Ising model on the simple cubic lattice: how to share the energy among clusters

The infinite simple cubic lattice consists of the integer points (x, y, z), with metric R² = x² + y² + z². Each site has a spin σ = ±1, and H = Σ J σᵢσⱼ − Σ h σᵢ, counting each pair once, with couplings labelled by symmetry class.

class | R² | example | pairs per site
1 | 1 | (0,0,0) to (1,0,0) | 3
3 | 3 | (0,0,0) to (1,1,1) | 4
4 | 4 | (0,0,0) to (2,0,0) | 3

Bound the ground-state energy per site, E₀, for (J₁, J₃, J₄, h) = (8, −5, 6, 47), (−5, 2, 2, 10) and (6, −3, 1, 14).

Lower bounds given as decimals are rounded down. Gaps come from the printed bounds.

With spatial averages M = ⟨σ⟩ and C = ⟨σᵢσⱼ⟩, the energy per site is E = 3J₁C₁ + 4J₃C₃ + 3J₄C₄ − hM. If a cluster's energy ε averages to E over its symmetry images, then E₀ ≥ min ε. Equal shares divide each coefficient by the number of such terms in the cluster. Optimized shares, from a linear program, move weight between terms that are congruent under the lattice's symmetries. Consistent marginals also allow differences of congruent products that are not in H, which average to zero too. Every bound is checked exactly on all states. The clusters need not be nested, and a site's letter also stands for its value.

sites | cluster | terms in M, C₁, C₃, C₄ | states up to symmetry
7 | a (1,1,−1), b (0,0,0), c (2,0,0), d (1,1,0), e (0,2,0), f (2,2,0), g (1,1,1) | 7, 2, 8, 5 | 36
8 | a (0,−1,0), b (−1,0,0), c (1,0,0), d (0,1,0), e (0,−1,1), f (−1,0,1), g (1,0,1), k (0,1,1) | 8, 4, 8, 4 | 34
10 | a (0,0,−1), b (1,0,−1), c (0,−1,0), d (1,−1,0), e (0,0,0), f (1,0,0), g (0,1,0), k (1,1,0), l (0,0,1), m (1,0,1) | 10, 13, 8, 4 | 123
12 | a (0,0,0), b (1,0,0), c (2,0,0), d (0,1,0), e (1,1,0), f (2,1,0), g (0,0,1), k (1,0,1), l (2,0,1), m (0,1,1), o (1,1,1), p (2,1,1) | 12, 20, 8, 4 | 378
13 | a (0,0,0), b (1,0,0), c (2,0,0), d (0,1,0), e (2,1,0), f (0,2,0), g (1,2,0), k (2,2,0), l (1,0,1), m (0,1,1), o (1,1,1), p (2,1,1), r (1,2,1) | 13, 16, 12, 8 | 1236

The 7-site cluster can be checked by hand. The table below lists its states up to symmetry, with their sums of the terms in M, C₁, C₃, C₄, and their energies.
For (8, −5, 6, 47), equal shares for (M, C₁, C₃, C₄) are (−47/7, 12, −5/2, 18/5), which gives ε₁ ≥ −417/7. Adding (107/42)(a + g) + (137/84)(b + c + e + f) − (244/21)d − (127/120)(bc + be + cf + ef) + (127/30)ag, which averages to 0, gives ε₁′ ≥ −109/3.
For (−5, 2, 2, 10), equal shares are (−10/7, −15/2, 1, 6/5), which gives ε₂ ≥ −801/35. Adding −(5/14)(a + g) + (5/28)(b + c + e + f) − (33/40)(bc + be + cf + ef) + (33/10)ag, which averages to 0, gives ε₂′ ≥ −17.
For (6, −3, 1, 14), equal shares are (−2, 9, −3/2, 3/5), which gives ε₃ ≥ −37. Adding (5/2)(a + g) − 5d − (1/10)(bc + be + cf + ef) + (2/5)ag, which averages to 0, gives ε₃′ ≥ −27.

abcdefg | sums of its terms | 70ε₁ | 6ε₁′ | 70ε₂ | 14ε₂′ | 10ε₃ | ε₃′
+++++++ | 7, 2, 8, 5 | −1750 | −150 | −770 | −154 | −50 | −5
++++++− | 5, 0, 0, 3 | −1594 | −218 | −248 | −132 | −82 | −14
+++++−+ | 5, 2, 4, 1 | −1118 | −90 | −1186 | −196 | 26 | 3
+++++−− | 3, 0, 0, −1 | −1662 | −218 | −384 | −118 | −66 | −12
++++−−+ | 3, 2, 0, 1 | 522 | 31 | −1266 | −217 | 126 | 13
++++−−− | 1, 0, 0, −1 | −722 | −157 | −184 | −83 | −26 | −8
+++−+++ | 5, −2, 8, 5 | −4170 | −218 | 1530 | 306 | −370 | −27
+++−++− | 3, 0, 0, 3 | −654 | 2 | −48 | −92 | −42 | 0
+++−+−+ | 3, −2, 4, 1 | −3538 | −158 | 1114 | 264 | −294 | −19
+++−+−− | 1, 0, 0, −1 | −722 | 2 | −184 | −78 | −26 | 2
+++−−−+ | 1, −2, 0, 1 | −1898 | −37 | 1034 | 243 | −194 | −9
+++−−−− | −1, 0, 0, −1 | 218 | 63 | 16 | −43 | 14 | 6
++−+−++ | 3, 2, 0, −3 | −486 | −30 | −1602 | −238 | 102 | 11
++−+−+− | 1, 0, 0, −5 | −1730 | −218 | −520 | −104 | −50 | −10
++−+−−+ | 1, 2, −4, 1 | 2162 | 152 | −1346 | −238 | 226 | 23
++−+−−− | −1, 0, 0, −1 | 218 | −96 | 16 | −48 | 14 | −4
++−−−++ | 1, −2, 0, −3 | −2906 | −98 | 698 | 222 | −218 | −11
++−−−+− | −1, 0, 0, −5 | −790 | 2 | −320 | −64 | −10 | 4
++−−−−+ | −1, −2, −4, 1 | −258 | 84 | 954 | 222 | −94 | 1
++−−−−− | −3, 0, 0, −1 | 1158 | 124 | 216 | −8 | 54 | 10
+−−+−−+ | −1, 2, −8, 5 | 4810 | 334 | −1090 | −238 | 350 | 35
+−−+−−− | −3, 0, 0, 3 | 2166 | 26 | 552 | 8 | 78 | 2
+−−−−−+ | −3, −2, −8, 5 | 2390 | 266 | 1210 | 222 | 30 | 13
+−−−−−− | −5, 0, 0, 3 | 3106 | 246 | 752 | 48 | 118 | 16
−+++++− | 3, −2, −8, 5 | −430 | −98 | 610 | 142 | −90 | −19
−++++−− | 1, −2, −4, 1 | −1198 | −158 | 754 | 212 | −134 | −23
−+++−−− | −1, −2, 0, 1 | −958 | −157 | 1234 | 303 | −154 | −25
−++−++− | 1, 2, −8, 5 | 3870 | 410 | −1290 | −238 | 310 | 31
−++−+−− | −1, 2, −4, 1 | 3102 | 350 | −1146 | −168 | 266 | 27
−++−−−− | −3, 2, 0, 1 | 3342 | 351 | −666 | −77 | 246 | 25
−+−+−+− | −1, −2, 0, −3 | −1966 | −218 | 898 | 282 | −178 | −27
−+−+−−− | −3, −2, 4, 1 | −718 | −156 | 1714 | 394 | −174 | −27
−+−−−+− | −3, 2, 0, −3 | 2334 | 290 | −1002 | −98 | 222 | 23
−+−−−−− | −5, 2, 4, 1 | 3582 | 352 | −186 | 14 | 226 | 23
−−−+−−− | −5, −2, 8, 5 | 530 | −94 | 2530 | 506 | −170 | −27
−−−−−−− | −7, 2, 8, 5 | 4830 | 414 | 630 | 126 | 230 | 23

For (8, −5, 6, 47), take σ = −1 only where x + y − z ≡ 0 mod 3 (3-site cell). Its moments (M, C₁, C₃, C₄) are (1/3, −1/3, 0, −1/3), so E₀ ≤ −89/3. The table gives a lowest state of each cluster under equal shares, and its lower bounds. Gaps, in brackets, are relative to the ordering energy (a uniformly random configuration’s energy minus this one’s), 89/3. An entry “same” repeats the bound to its left.

sites | lowest state | equal | optimized | marginals
7 | +++−+++ | −417/7 (101%) | −109/3 (22%) | same
8 | ++−−−−++ | −42 (42%) | same | same
10 | ++++−−++++ | −2323/65 (20%) | −67/2 (13%) | −31 (4.5%)
12 | ++−−++−++++− | −577/15 (30%) | −67/2 (13%) | −63/2 (6.2%)
13 | ++−++−++++−++ | −1507/39 (30%) | −109/3 (22%) | −92/3 (3.4%)

So −92/3 ≤ E₀ ≤ −89/3. On 7 sites equal shares pick +++−+++, which, averaged over the cluster's symmetries, gives ⟨d⟩ = −1 but ⟨a⟩ = 1, although these are congruent. On 10 sites optimized shares still allow +++++−++++ (1/2) and +−+−++−+−+ (1/2), which give ⟨ade⟩ = 0 but ⟨abc⟩ = 1/2.

For (−5, 2, 2, 10), take σ = −1 only at (0,0,−1), (0,−1,0), (0,0,0), (3,0,0), (1,2,0), (1,−1,2), (1,0,2), (0,2,2), with periods (2,3,0), (2,0,3), (−2,0,3) (36-site cell). Its moments are (5/9, 5/9, 2/9, 1/9), so E₀ ≤ −103/9. Gaps, in brackets, are relative to the ordering energy, 103/9.

sites | lowest state | equal | optimized | marginals
7 | ++−+−++ | −801/35 (99.97%) | −17 (49%) | same
8 | ++−−++−− | −21 (83%) | same | same
10 | ++++++++−− | −213/13 (43%) | −12 (4.9%) | −81/7 (1.1%)
12 | ++−++−++−++− | −55/3 (60%) | −13 (14%) | −59/5 (3.1%)
13 | ++++++−−++++− | −13.427 (17%) | −25/2 (9.2%) | −265/23 (0.68%)

So −265/23 ≤ E₀ ≤ −103/9. On 7 sites equal shares pick ++−+−++, which gives ⟨ag⟩ = 1 but ⟨bc⟩ = −1.

For (6, −3, 1, 14), take σ = −1 only at (0,0,0), with periods (1,1,1), (1,−1,1), (−1,1,1) (4-site cell). Its moments are (1/2, 0, 1, 1), so E₀ ≤ −16. Gaps, in brackets, are relative to the ordering energy, 16. Consistent marginals gain nothing over optimized shares on these clusters.

sites | lowest state | equal | optimized
7 | +++−+++ | −37 (131%) | −27 (69%)
8 | +−−+−++− | −27 (69%) | same
10 | ++++−−++++ | −1401/65 (35%) | −16
12 | +−++−+−+−−+− | −81/5 (1.3%) | −16
13 | −+−++−+−++−++ | −276/13 (33%) | −59/3 (23%)

So E₀ = −16.

The linear programs for the two largest clusters took 0.2 s on 12 sites and 1 s on 13 sites.